The order of the low levels of FLi¹⁰⁺ at R = 1.25 bohr

Two electrons move in the continuum around fixed nuclei: F and Li are a distance R apart, where R = 1.25. In atomic units Ĥ = h₁ + h₂ + 1/r₁₂, with h = −∇²/2 − 9/r_F − 3/r_Li. Energies omit the nuclear repulsion, 27/1.25 = 21.6. The point group is C∞v, of whose rotations about the z axis only multiples of 45° are used to sort the states. Levels are numbered 1¹Σ⁺, 2¹Σ⁺, … in each sector. How much of their order can be proved?

Bounds are rounded outwards (lower ones down, upper ones up). Gaps come from the printed numbers.

The states of h below −4.65 are counted by the eigenvalues above 1 of its Birman–Schwinger kernel. Expanding that in 1300 Sturmians, with a bound on the rest, shows that eigenvalue number 19 is at most 0.966, so there are only 18: 8×σ + 4×π + δ. Gaussian orbitals |i⟩ approximate those, and 3×π + 6×σ + δ more allow for correlation. Bounds on their residuals prove h ≥ Σ eᵢ|i⟩⟨i| − 4.65(1 − P), where P projects on all 32. These are the main ones used below, with their radius about the centre of charge, their mean inverse distance from each kind of centre (which shows where they sit) and their e:

orbital | √⟨r²⟩ | ⟨1/r_F⟩ | ⟨1/r_Li⟩ | e
1σ | 0.366 | 9.00 | 0.80 | −42.908
2σ | 0.636 | 1.89 | 1.54 | −13.670
1π | 0.662 | 2.26 | 0.79 | −12.448
3σ | 0.851 | 2.29 | 0.63 | −12.004
4σ | 0.95 | 1.30 | 2.80 | −10.726
2π | 1.1 | 1.05 | 1.09 | −7.342
5σ | 1.3 | 1.01 | 0.80 | −6.638
1δ | 1.2 | 1.06 | 0.70 | −6.491
3π | 1.4 | 1.06 | 0.56 | −6.112
6σ | 1.6 | 1.06 | 0.46 | −5.841

Without repulsion a configuration has its bare energy, the sum of its e. A state with an electron outside P is only known to lie above −42.908 − 4.65 = −47.558, a ceiling on every bound from these orbitals. Bazley's projection restores part of the repulsion: by Cauchy–Schwarz, 1/r₁₂ is at least the operator that is (Q r₁₂ Q)⁻¹ on a set Q of configurations and 0 elsewhere, so that replacement lowers every level. Here Q holds all 1024 products, and the true Ĥ in the same space gives upper bounds (10 s). Each gap is relative to the level's distance below the one-electron ion at −42.901.

level | leading configuration (uncertified) | its bare energy | lower | upper | gap
1¹Σ⁺ | (1σ)² over 99% | −42.908 − 42.908 = −85.816 | −80.744 | −80.323 | 1.1%
1³Σ⁺ | 1σ 2σ 96% | −42.908 − 13.670 = −56.578 | −55.073 | −55.053 | 0.16%
2¹Σ⁺ | 1σ 2σ 93% | −42.908 − 13.670 = −56.578 | −54.951 | −54.903 | 0.40%
1³Π | 1σ 1π 99% | −42.908 − 12.448 = −55.356 | −53.408 | −53.377 | 0.30%
1¹Π | 1σ 1π 98% | −42.908 − 12.448 = −55.356 | −53.216 | −53.143 | 0.71%
2³Σ⁺ | 1σ 3σ 96% | −42.908 − 12.004 = −54.912 | −53.132 | −53.107 | 0.24%
3¹Σ⁺ | 1σ 3σ 95% | −42.908 − 12.004 = −54.912 | −52.883 | −52.803 | 0.81%
3³Σ⁺ | 1σ 4σ 93% | −42.908 − 10.726 = −53.634 | −52.424 | −52.386 | 0.40%
4¹Σ⁺ | 1σ 4σ 90% | −42.908 − 10.726 = −53.634 | −52.294 | −52.224 | 0.75%
2³Π | 1σ 2π 98% | −42.908 − 7.342 = −50.250 | −49.280 | −49.228 | 0.82%
2¹Π | 1σ 2π 98% | −42.908 − 7.342 = −50.250 | −49.255 | −49.194 | 0.97%
4³Σ⁺ | 1σ 5σ 97% | −42.908 − 6.638 = −49.546 | −48.663 | −48.620 | 0.75%
5¹Σ⁺ | 1σ 5σ 97% | −42.908 − 6.638 = −49.546 | −48.637 | −48.582 | 0.97%
1³Δ | 1σ 1δ over 99% | −42.908 − 6.491 = −49.399 | −48.424 | −48.342 | 1.5%
1¹Δ | 1σ 1δ over 99% | −42.908 − 6.491 = −49.399 | −48.421 | −48.338 | 1.5%
3³Π | 1σ 3π 99% | −42.908 − 6.112 = −49.020 | −48.069 | −48.014 | 1.1%
3¹Π | 1σ 3π 98% | −42.908 − 6.112 = −49.020 | −48.032 | −47.955 | 1.5%
5³Σ⁺ | 1σ 6σ 98% | −42.908 − 5.841 = −48.749 | −47.847 | −47.795 | 1.1%

The same calculation puts every other level at −47.785 or above, so exactly 5·1 + 4·2 + 5·3 + 4·6 = 52 states lie lower, counting each level's spin and spatial degeneracy. The proved order is 1¹Σ⁺ < 1³Σ⁺ < 2¹Σ⁺ < 1³Π < 1¹Π < 2³Σ⁺ < 3¹Σ⁺ < 3³Σ⁺ < 4¹Σ⁺ < {2³Π, 2¹Π} < {4³Σ⁺, 5¹Σ⁺} < {1³Δ, 1¹Δ} < {3³Π, 3¹Π} < 5³Σ⁺, with overlapping enclosures in braces.

Separate Temple–Lehmann bounds with correlated Gaussians narrow 1¹Σ⁺ to [−80.3348819, −80.3348209], 1³Σ⁺ to [−55.05874, −55.05657], 2¹Σ⁺ to [−54.9113, −54.9067], 1³Π to [−53.38349, −53.38113], 3¹Σ⁺ to [−52.8173, −52.8100] and 4¹Σ⁺ to [−52.252, −52.233].

Where one configuration makes up at least half of both a triplet and a singlet of the same symmetry, the best of these enclosures test Hund's rule. The means are those of the pure configuration in each spin:

configuration | levels | ⟨r₁₂⟩ | ⟨1/r₁₂⟩ | singlet − triplet | lower level
1σ 2σ | 1³Σ⁺, 2¹Σ⁺ | 0.760, 0.744 | 1.64, 1.88 | [0.14527, 0.15204] | triplet
1σ 1π | 1³Π, 1¹Π | 0.595, 0.564 | 2.04, 2.35 | [0.16513, 0.24049] | triplet
1σ 3σ | 2³Σ⁺, 3¹Σ⁺ | 0.643, 0.625 | 1.86, 2.23 | [0.2897, 0.3220] | triplet
1σ 4σ | 3³Σ⁺, 4¹Σ⁺ | 1.12, 1.11 | 1.16, 1.30 | [0.134, 0.191] | triplet
1σ 2π | 2³Π, 2¹Π | 1.17, 1.17 | 1.03, 1.06 | [−0.027, 0.086] | undecided
1σ 5σ | 4³Σ⁺, 5¹Σ⁺ | 1.29, 1.29 | 0.948, 0.991 | [−0.017, 0.081] | undecided
1σ 1δ | 1³Δ, 1¹Δ | 1.10, 1.10 | 1.06, 1.06 | [−0.079, 0.086] | undecided
1σ 3π | 3³Π, 3¹Π | 1.26, 1.26 | 1.01, 1.07 | [−0.018, 0.114] | undecided